A one-dimensional cluster ABCD with contact forces

The real line holds one particle A of mass 4, one particle B of mass 2, one particle C of mass 2 and one particle D of mass 1. H = Σpᵢ²/2mᵢ + Σgᵢⱼδ(xᵢ − xⱼ) over six pairs (ħ = 1), where g(AB) = −2, g(AC) = −1, g(AD) = −3, g(BC) = −2, g(BD) = −1 and g(CD) = −3. Is ABCD stable, and where is the bottom E of its spectrum?

Decimal bounds, including those on the margin of stability, are rounded outwards (lower ones down, upper ones up). Percentages come from the printed bounds.

A pair of reduced mass μ has the cusp exp(−κ|x|), with κ = −μg: κ(AB) = 2 × 4/3 = 8/3, κ(AC) = 1 × 4/3 = 4/3, κ(AD) = 3 × 4/5 = 12/5, κ(BC) = 2 × 1 = 2, κ(BD) = 1 × 2/3 = 2/3 and κ(CD) = 3 × 2/3 = 2. So AB is bound at −½ × 8/3 × 2 = −8/3, AC is bound at −½ × 4/3 × 1 = −2/3, AD is bound at −½ × 12/5 × 3 = −18/5, BC is bound at −½ × 2 × 2 = −2, BD is bound at −½ × 2/3 × 1 = −1/3 and CD is bound at −½ × 2 × 3 = −3.

Hall–Post: the internal kinetic energy is the sum of the pairs' relative ones with weights (mᵢ + mⱼ)/9, and each weight divides that pair's energy. That gives E ≥ −(8/3)/(2/3) − (2/3)/(2/3) − (18/5)/(5/9) − 2/(4/9) − (1/3)/(1/3) − 3/(1/3) = −1299/50 = −25.9800.

Barta: E is at least the least Hψ/ψ of any positive ψ. The product ψ of the six cusps cancels every δ, and decays in each gap at the rate a = Σκ of the pairs spanning it. With vᵢ = −∂ᵢ ln ψ/mᵢ, the twelve orderings up to reflection have
ordering | a | v | Hψ/ψ = −Σ½mv² | probability
ABCD | 32/5, 32/5, 76/15 | −8/5, 0, 2/3, 76/15 | −92/5 | 0.0874
ABDC | 32/5, 32/5, 16/3 | −8/5, 0, 16/15, 8/3 | −64/5 | 0.0830
ACBD | 32/5, 136/15, 76/15 | −8/5, −4/3, 2, 76/15 | −356/15 | 0.0617
ACDB | 32/5, 136/15, 16/3 | −8/5, −4/3, 56/15, 8/3 | −944/45 | 0.0586
ADBC | 32/5, 20/3, 16/3 | −8/5, −4/15, 2/3, 8/3 | −572/45 | 0.0797
ADCB | 32/5, 20/3, 16/3 | −8/5, −4/15, 2/3, 8/3 | −572/45 | 0.0797
BACD | 16/3, 32/5, 76/15 | −8/3, −4/15, 2/3, 76/15 | −308/15 | 0.1048
BADC | 16/3, 32/5, 16/3 | −8/3, −4/15, 16/15, 8/3 | −224/15 | 0.0996
BCAD | 16/3, 20/3, 76/15 | −8/3, −2/3, 2/5, 76/15 | −932/45 | 0.1006
BDAC | 16/3, 136/15, 16/3 | −8/3, −56/15, 14/15, 8/3 | −344/15 | 0.0703
CABD | 16/3, 136/15, 76/15 | −8/3, −14/15, 2, 76/15 | −1156/45 | 0.0740
CBAD | 16/3, 20/3, 76/15 | −8/3, −2/3, 2/5, 76/15 | −932/45 | 0.1006
The least value, in CABD, proves E ≥ −1156/45 ≥ −25.6889. The probabilities go as 1/Πa, and averaging with their unrounded values gives E ≤ −18.7102.

The v need not be a gradient. Squaring ∂ᵢ + mᵢvᵢ proves E ≥ −max Σ½mv² whenever the separation speeds of two neighbours, before and after their exchange, add up to at least −2g: 4 for AB, 2 for AC, 6 for AD, 4 for BC, 2 for BD and 6 for CD. The optimum rounds to this, with v reversed and negated in mirror images.
ordering | v | Σ½mv²
ABCD | −1.74, −0.05, 1.08, 4.86 | 19.0339
ABDC | −1.92, −0.06, 1.11, 3.33 | 19.08135
ACBD | −1.53, −1.03, 1.84, 4.47 | 19.11875
ACDB | −1.6, −1.13, 3.32, 2.69 | 19.1442
ADBC | −2.04, 0.07, 0.9, 3.15 | 19.05815
ADCB | −2.05, −0.3, 1.25, 3 | 19.0125
BACD | −2.58, −0.27, 0.68, 4.87 | 19.12305
BADC | −2.72, −0.58, 1.37, 3.18 | 19.12205
BCAD | −2.68, −0.59, 0.46, 4.71 | 19.04575
BDAC | −2.58, −3.17, 0.88, 2.41 | 19.03775
CABD | −2.3, −0.8, 1.75, 4.34 | 19.0503
CBAD | −2.72, −0.81, 0.64, 4.53 | 19.13415
In BACD, for instance, BA has 2.31 + 1.69 = 4 with ABCD, AC has 0.95 + 1.05 = 2 with BCAD and CD has 4.19 + 1.81 = 6 with BADC. Hence E ≥ −19.1442.

For an upper bound, let the rate in a gap depend freely on the two groups that it separates: a = 6.9 for A–BCD, 5.4 for B–ACD, 5.6 for C–ABD, 4.8 for D–ABC, 6.8 for AB–CD, 8.7 for AC–BD and 7.1 for AD–BC.
ordering | probability, rounded to sum to 1 | v | Σ½mv² | contacts Σga
ABCD | 0.0862 | −1.725, 0.05, 1, 4.8 | 18.47 | −13.8 − 13.6 − 14.4 = −41.8
ABDC | 0.0739 | −1.725, 0.05, 1.2, 2.8 | 14.51 | −13.8 − 6.8 − 16.8 = −37.4
ACBD | 0.0674 | −1.725, −0.9, 1.95, 4.8 | 22.08 | −6.9 − 17.4 − 4.8 = −29.1
ACDB | 0.0599 | −1.725, −0.9, 3.3, 2.7 | 19.50 | −6.9 − 26.1 − 5.4 = −38.4
ADBC | 0.0707 | −1.725, −0.2, 0.75, 2.8 | 14.37 | −20.7 − 7.1 − 11.2 = −39
ADCB | 0.0734 | −1.725, −0.2, 0.85, 2.7 | 13.98 | −20.7 − 21.3 − 10.8 = −52.8
BACD | 0.1101 | −2.7, −0.35, 1, 4.8 | 20.06 | −10.8 − 6.8 − 14.4 = −32
BADC | 0.0944 | −2.7, −0.35, 1.2, 2.8 | 16.10 | −10.8 − 20.4 − 16.8 = −48
BCAD | 0.1055 | −2.7, −0.85, 0.575, 4.8 | 20.19 | −10.8 − 7.1 − 14.4 = −32.3
BDAC | 0.0738 | −2.7, −3.3, 0.775, 2.8 | 21.78 | −5.4 − 26.1 − 5.6 = −37.1
CABD | 0.0830 | −2.8, −0.775, 1.95, 4.8 | 24.36 | −5.6 − 17.4 − 4.8 = −27.8
CBAD | 0.1017 | −2.8, −0.75, 0.575, 4.8 | 20.58 | −11.2 − 14.2 − 14.4 = −39.8
The unrounded entries give E ≤ −18.8720, and sums of 3, 8 and 24 such functions give −18.8996, −18.9345 and −18.9472 (0.93 s).

Against E ≤ −18.9472, relative gaps are 37% for Hall–Post, 36% for Barta and 0.71% for the unrounded v, whose bound is −19.0818 (20 ms). Uncertified, the optimum's multipliers (and the trial state) give probability 0.115 (0.110) to BACD, 0.109 (0.106) to BCAD and 0.108 (0.105) to CBAD, the trial state's three likeliest orderings, while ⟨δ⟩ is 3.65 (3.66) for AB, 3.10 (3.21) for AC, 3.35 (3.29) for AD, 3.11 (3.11) for BC, 2.46 (2.44) for BD and 3.00 (2.94) for CD.

The same bound on the fragments gives thresholds of at least −9.6708 for B + ACD, at least −7.9188 for C + ABD, at least −6.9158 for D + ABC, at least −6.5304 for A + BCD, −17/3 for AB + CD, −28/5 for AD + BC and −1 for AC + BD. So ABCD is stable, by at least 9.2764, or about 49% of |E|.